Boundary terms in a cluster bound for the ionic Hubbard model on the chain at n = 1

Spin-½ electrons move on an infinite one-dimensional lattice with sites A and B in each cell. Each cell's bonds, with the far end's cell offset in brackets, are A–B, B–A(1). Each site has two bonds.

  H = −Σ_bonds t T_ij + Σ_sites [(U/2) q_i² + ε q_i],

with T_ij = Σ_σ (c†_iσ c_jσ + h.c.) and q_i = n_i − 1. Here t = 1 and U = 1; ε = −1 on A; ε = 1 on B. There is n = 1 electron per site, and e is the ground-state energy per site.

Take the cluster A0 B0 A1 B1, with sites numbered 1 to 4 in that order. Sites are named by position, so B1 is site B of cell 1. Which equalities between the means of equivalent operators raise its lower bound on e most, starting from equal weights?

Bounds are rounded outwards (lower ones down, upper ones up). Gaps and percentages come from the printed numbers.

Averaging a ground state over the lattice's symmetries keeps its energy and gives equivalent terms equal means. So if a cluster operator h has the same total coefficient, for each type of term, as one cell of H − μ Σ q_i, then 2e = ⟨h⟩, which is at least the lowest level λ of h over all sectors of particle number and Sᶻ. Each bound has its own best μ, and a cluster's means refer to a mixture of the lowest states of h with the right density. The cluster has the bonds 12 23 34. Equal weights give
  h = −(2/3)(T_12 + T_23 + T_34) + 0.25(q_1² + q_2² + q_3² + q_4²) − 0.5(q_1 + q_3) + 0.5(q_2 + q_4) − μ[0.5(q_1 + q_2 + q_3 + q_4)],
and e ≥ −1.5181 at μ ≈ 0.00. The largest sector has 36 states. Some of the means that should agree are (uncertified)
  q_1² 0.627, q_3² 0.555;
  q_1 0.559, q_3 0.418;
  q_2² 0.555, q_4² 0.627;
  q_2 −0.418, q_4 −0.559;
  T_12 1.521, T_23 0.932, T_34 1.521.

Upper bounds come from trial states. Uncorrelated sites, filled at random so as to minimize just the on-site terms, have energy −0.5. A Hartree–Fock state with no appreciable local spins and about equal densities on equivalent sites gives e ≤ −1.3393. A matrix-product state of bond dimension 16 gives e ≤ −1.3456. A gap is the distance from a lower bound to −1.3456, relative to the energy −0.5 + 1.3456 = 0.8456 gained over the uncorrelated sites.

If operators F and G are equivalent in the lattice, a multiple of F − G may be added to h, and the best one forces ⟨F⟩ = ⟨G⟩. We write S_i for the spin at i, X_ij = Σ_σ (c†_iσ c_jσ + h.c.)(n_i,−σ − ½) and Y_ij = Σ_σ (c†_iσ c_jσ + h.c.)(n_i,−σ − n_j,−σ)². For the five types of operator whose means disagree most, among simple ones on up to three orbitals, imposing just the most violated relation gives
  Y_12 − Y_23, with mean 0.734: e ≥ −1.4830;
  T_12 − T_23, with mean 0.589: e ≥ −1.4904;
  X_23 − X_43, with mean 0.263: e ≥ −1.4804;
  X_12 − X_32, with mean 0.263: e ≥ −1.4804;
  q_2 q_3 − q_1 q_2, with mean 0.222: e ≥ −1.4650.
Each step below makes such trials and keeps the best, reoptimizing all coefficients. An arrow is a translation, and ~ another symmetry.
step | F | G | their sites | ⟨F⟩, ⟨G⟩ before | both after | lower bound | its rise as a share of the starting gap
1 | q_2 q_3 | q_1 q_2 | B0 A1 ~ A0 B0 | −0.276, −0.498 | −0.361 | −1.4650 | 31%
2 | X_23 | X_43 | B0 A1 ~ B1 A1 | −0.190, −0.418 | −0.307 | −1.4428 | 13%
3 | X_12 | X_34 | A0 B0 → A1 B1 | 0.367, 0.267 | 0.311 | −1.4373 | 3.2%
4 | S_2·S_3 | S_1·S_2 | B0 A1 ~ A0 B0 | −0.137, −0.218 | −0.170 | −1.4300 | 4.2%
5 | q_2 T_34 | q_4 T_23 | B0 A1 B1 ~ B1 B0 A1 | −0.535, −0.699 | −0.602 | −1.4256 | 2.6%
6 | T_34 | T_12 | A1 B1 → A0 B0 | 1.258, 1.225 | 1.245 | −1.4243 | 0.8%
7 | X_13 | X_31 | A0 A1 ~ A1 A0 | 0.027, −0.004 | 0.006 | −1.4217 | 1.5%
8 | q_2² T_34 | q_4² T_23 | B0 A1 B1 ~ B1 B0 A1 | 0.721, 0.707 | 0.719 | −1.4215 | 0.1%

At step 2 the largest mismatch, 0.372 between q_2 T_34 and q_4 T_23, would have gained 0.0124, against 0.0222 for the one kept. Steps 1, 2, 3, 4, 5, 7 and 8 bring in operators that h did not contain. Rounded to three decimals, the final certificate, at μ = −0.086, adds to h
  0.642(q_2 q_3 − q_1 q_2) + 0.164(X_23 − X_43) + 0.003(X_12 − X_34) + 0.85(S_2·S_3 − S_1·S_2) + 0.302(q_2 T_34 − q_4 T_23) + 0.33(T_34 − T_12) + 0.252(X_13 − X_31) + 0.06(q_2² T_34 − q_4² T_23).
With 0, 1, 2, … electrons the lowest levels are about 0.83, −0.84, −2.39, −2.65, −2.843, −2.77, −2.49, −0.64, 1.17. The proved minimum gives e ≥ −2.8430/2 = −1.4215.

Optimizing the weights of H's terms imposes 6 relations and gives −1.4216. Whole families, with P_ij = c†_i↑ c†_i↓ c_j↓ c_j↑ + h.c., S_ij = ½ c†_i σ c_j + h.c. (σ being the Pauli matrices) and R_kij = c†_k↑ c†_k↓ (c_i↓ c_j↑ + c_j↓ c_i↑) + h.c., add to that:
family | more relations | lower bound | share of that gap closed
+ X_ij | 6 | −1.4215 | 0.1%
+ q_i q_j² | 6 | −1.4215 | 0.1%
+ the families on up to two orbitals together | 22 | −1.4215 | 0.1%
+ the families on up to three orbitals together | 34 | −1.4215 | 0.1%
The single families' largest mismatches at the optimized weights are X_43 −0.313 against X_21 −0.318; q_1 q_2² 0.364 against q_3 q_4² 0.361.
The families R_kij, Y_ij, q_k S_i·S_j, q_i² q_j², q_k T_ij, S_k·S_ij, q_k² S_i·S_j, q_i q_j, S_i·S_j, P_ij and q_k² T_ij, with 22 relations in all, gain next to nothing alone and have no row. The last row took <0.1 s from a warm start, and the eight chosen relations reach 100% of its gain over their starting point.

The gap 0.0759 of the best bound splits among the terms of H by the difference of their uncertified means:
term | coefficient per site | mean in the bound | in the best trial state | part of the gap
q_i² on A | 0.25 | 0.575 | 0.619 | 0.011
q_i on A | −0.5 | 0.464 | 0.536 | −0.036
q_i² on B | 0.25 | 0.575 | 0.619 | 0.011
q_i on B | 0.5 | −0.464 | −0.536 | −0.036
T_ij | −1 | 1.245 | 1.119 | 0.126

Result: −1.4215 ≤ e ≤ −1.3456, a gap of 9.0%. The lower bound comes from step 8, as worked above.